Electrons at fillings 1/9, 2/7 and 3/7 of the lowest Landau level, in a square quantum well

Spin-polarized electrons on the infinite plane are confined to the lowest Landau level, with ν particles per flux quantum. Lengths are in magnetic lengths ℓ, and energies in e²/ℓ. The heights z and z′ are averaged over the lowest subband of a well of width 6, with density ∝ sin²(πz/6). The pair potential is v(r) = ⟨1/√(r² + (z − z′)²)⟩, with transform v̂(k) = (2π/k)⟨exp(−k|z − z′|)⟩. We bound ε, the least interaction energy per particle less the uniform mean field, in this projected model.

Bounds are rounded outwards: lower ones and their terms down, and upper ones (the trial states' energies) up. Gaps and percentages come from the printed numbers.

The guiding centres Rⱼ have a structure factor s = ⟨|Σⱼ exp(ik·Rⱼ)|²⟩/N ≥ 0, averaged over angles and without the mean density's peak. Write x = k² and [f] = ∫s f exp(−x/2) dx. A particle has on average aₘ = 2ν − 2(−1)ᵐ + [Lₘ] ≥ 0 partners of relative angular momentum m, with Laguerre's Lₘ(x). The statistics make aₘ = 0 for even m. With U = v̂/(4π), ε = ε₀ + [U]/2, where ε₀ = −½∫U exp(−x/2) dx = −0.33664, rounded down. Since s ≥ 0, any W ≤ U has [W] ≤ [U]. A certificate is a W whose moment the constraints bound from below. Interval arithmetic proves each inequality for all x > 0.

Those are the pair constraints. For three-fermion operators O, ⟨O†O + OO†⟩ ≥ 0 gives matrix conditions on the same unknowns. T2 is for a pair with odd m and a hole with angular momentum j about it, up to some m + j. Its diagonal is aₘ/4 + [ψ] ≥ 1, where ψ = 2(i!/(i + l)!) xˡ Lᵢ⁽ˡ⁾(x)² exp(−x/2), i = min(m, j) and l = |m − j|. T1 is for three particles, up to some total angular momentum, and starts with 3a₁ + a₃ ≥ 16 − 16/(3ν).

ν = 1/9.
W = 0.2433L₀ + 0.0981L₁ + 0.0455L₂ + 0.0226L₃ + 0.0095L₄ + 0.0036L₅ = 0.4226 − 0.3129x + 0.2063x²/2 − 0.0966x³/6 + 0.0275x⁴/24 − 0.0036x⁵/120 ≤ U

x | 0.5 | 1.1 | 2 | 4.9 | 7 | 12.9
U | 0.3490 | 0.1835 | 0.1090 | 0.0478 | 0.0341 | 0.0189
W | 0.2900 | 0.1834 | 0.0980 | 0.0477 | 0.0113 | 0.0035

So [W] = 0.348 − 0.8452ν + 0.0981a₁ + 0.0226a₃ + 0.0036a₅, and ε ≥ −0.33664 + 0.12704 = −0.20960.

ν = 2/7.
W = 0.1822L₀ + 0.0541L₁ + 0.0181L₂ + 0.0058L₃ + 0.0014L₄ + 0.0003L₅ = 0.2619 − 0.1148x + 0.0469x²/2 − 0.0144x³/6 + 0.0029x⁴/24 − 0.0003x⁵/120 ≤ U

x | 0.5 | 1 | 2.2 | 4 | 7.8 | 10 | 15 | 20.1
U | 0.3490 | 0.1988 | 0.1001 | 0.0579 | 0.0307 | 0.0242 | 0.0163 | 0.0122
W | 0.2101 | 0.1683 | 0.1000 | 0.0527 | 0.0293 | 0.0172 | −0.0651 | −0.5401

So [W] = 0.283 − 0.5238ν + 0.0541a₁ + 0.0058a₃ + 0.0003a₅, and ε ≥ −0.33664 + 0.06667 = −0.26997.

ν = 3/7.
W = 0.15646L₀ + 0.03942L₁ + 0.01094L₂ + 0.00332L₃ = 0.21014 − 0.07126x + 0.0209x²/2 − 0.00332x³/6 ≤ U

x | 0.5 | 1 | 2 | 2.9 | 4 | 6.4 | 10 | 15
U | 0.3490 | 0.1988 | 0.1090 | 0.0779 | 0.0579 | 0.0371 | 0.0242 | 0.0163
W | 0.1771 | 0.1488 | 0.1050 | 0.0779 | 0.0569 | 0.0371 | −0.0108 | −0.3750

So [W] ≥ 0.08100 + 0.02946a₁ + 0.00332(3a₁ + a₃ − 32/9), and ε ≥ −0.33664 + 0.04050 = −0.29614.

Upper bounds come from Hartree–Fock states. Uniform occupation gives νε₀, and each density wave adds its direct energy less its exchange.

State | ν = 1/9 | ν = 2/7 | ν = 3/7
uniform occupation | −0.0374 | −0.0961 | −0.1442
stripes | −0.1644 (period 6.7) | −0.2261 (period 4.7) | −0.2542 (period 4.3)
triangular Wigner crystal | −0.1937 | −0.2493 | −0.2664
triangular crystal of 2-particle bubbles | −0.1132 | −0.2203 | −0.2577

Optimized lower bounds follow, first from the pair constraints up to a given m, and last with one group of them left out.

Constraints | ν = 1/9 | ν = 2/7 | ν = 3/7 | Time
s ≥ 0 alone | −0.3367 | −0.3367 | −0.3367 | –
m ≤ 1 | −0.2495 | −0.2792 | −0.2992 | 0.04 s
m ≤ 3 | −0.2216 | −0.2702 | −0.2982 | 0.04 s
m ≤ 5 | −0.2095 | −0.2696 | −0.2972 | 0.08 s
m ≤ 7 | −0.2037 | −0.2693 | −0.2971 | 0.07 s
m ≤ 11 | −0.1996 | −0.2691 | −0.2968 | 0.1 s
m ≤ 15 | −0.1990 | −0.2690 | −0.2968 | 0.1 s
m ≤ 19 | −0.1990 | −0.2690 | −0.2968 | 0.1 s
pairs and T1 to 15 | −0.1990 | −0.2690 | −0.2952 | 0.2 s
pairs and T2 to 4 | −0.1990 | −0.2690 | −0.2967 | 0.1 s
pairs and T2 to 10 | −0.1990 | −0.2662 | −0.2891 | 0.3 s
pairs and T1 to 15 and T2 to 16 | −0.1990 | −0.2644 | −0.2882 | 1.3 s
m ≤ 19 without the statistics' zeros | −0.1990 | −0.2694 | −0.2977 | –
m ≤ 19 without aₘ ≥ 0 | −0.2818 | −0.2926 | −0.3014 | –

With gaps relative to the best trial state's gain over uniform occupation:
At ν = 1/9, −0.1990 ≤ ε ≤ −0.1937 (3.4%); T1 and T2 add nothing visible to the pair constraints.
At ν = 2/7, −0.2644 ≤ ε ≤ −0.2493 (9.9%); T1 and T2 close 23% of the gap that pairs leave.
At ν = 3/7, −0.2882 ≤ ε ≤ −0.2664 (18%); T1 and T2 close 28% of the gap that pairs leave.

The first amplitudes at the relaxations' optima are uncertified, and 0 means under 0.0005.

m | 1 | 3 | 5 | 7
pseudopotential Vₘ | 0.368 | 0.255 | 0.207 | 0.179
ν = 1/9: aₘ with pair constraints | 0 | 0 | 0 | 0
with T1 and T2 | 0 | 0 | 0 | 0
in the best trial state | 0 | 0.0007 | 0.01 | 0.06
ν = 2/7: aₘ with pair constraints | 0 | 0 | 2.73 | 3.58
with T1 and T2 | 0 | 0.62 | 2.34 | 1.09
in the best trial state | 0.13 | 0.90 | 1.81 | 1.74
ν = 3/7: aₘ with pair constraints | 0 | 2.89 | 3.65 | 0
with T1 and T2 | 0.25 | 3.02 | 1.86 | 0.93
in the best trial state | 0.74 | 2.22 | 2.08 | 1.27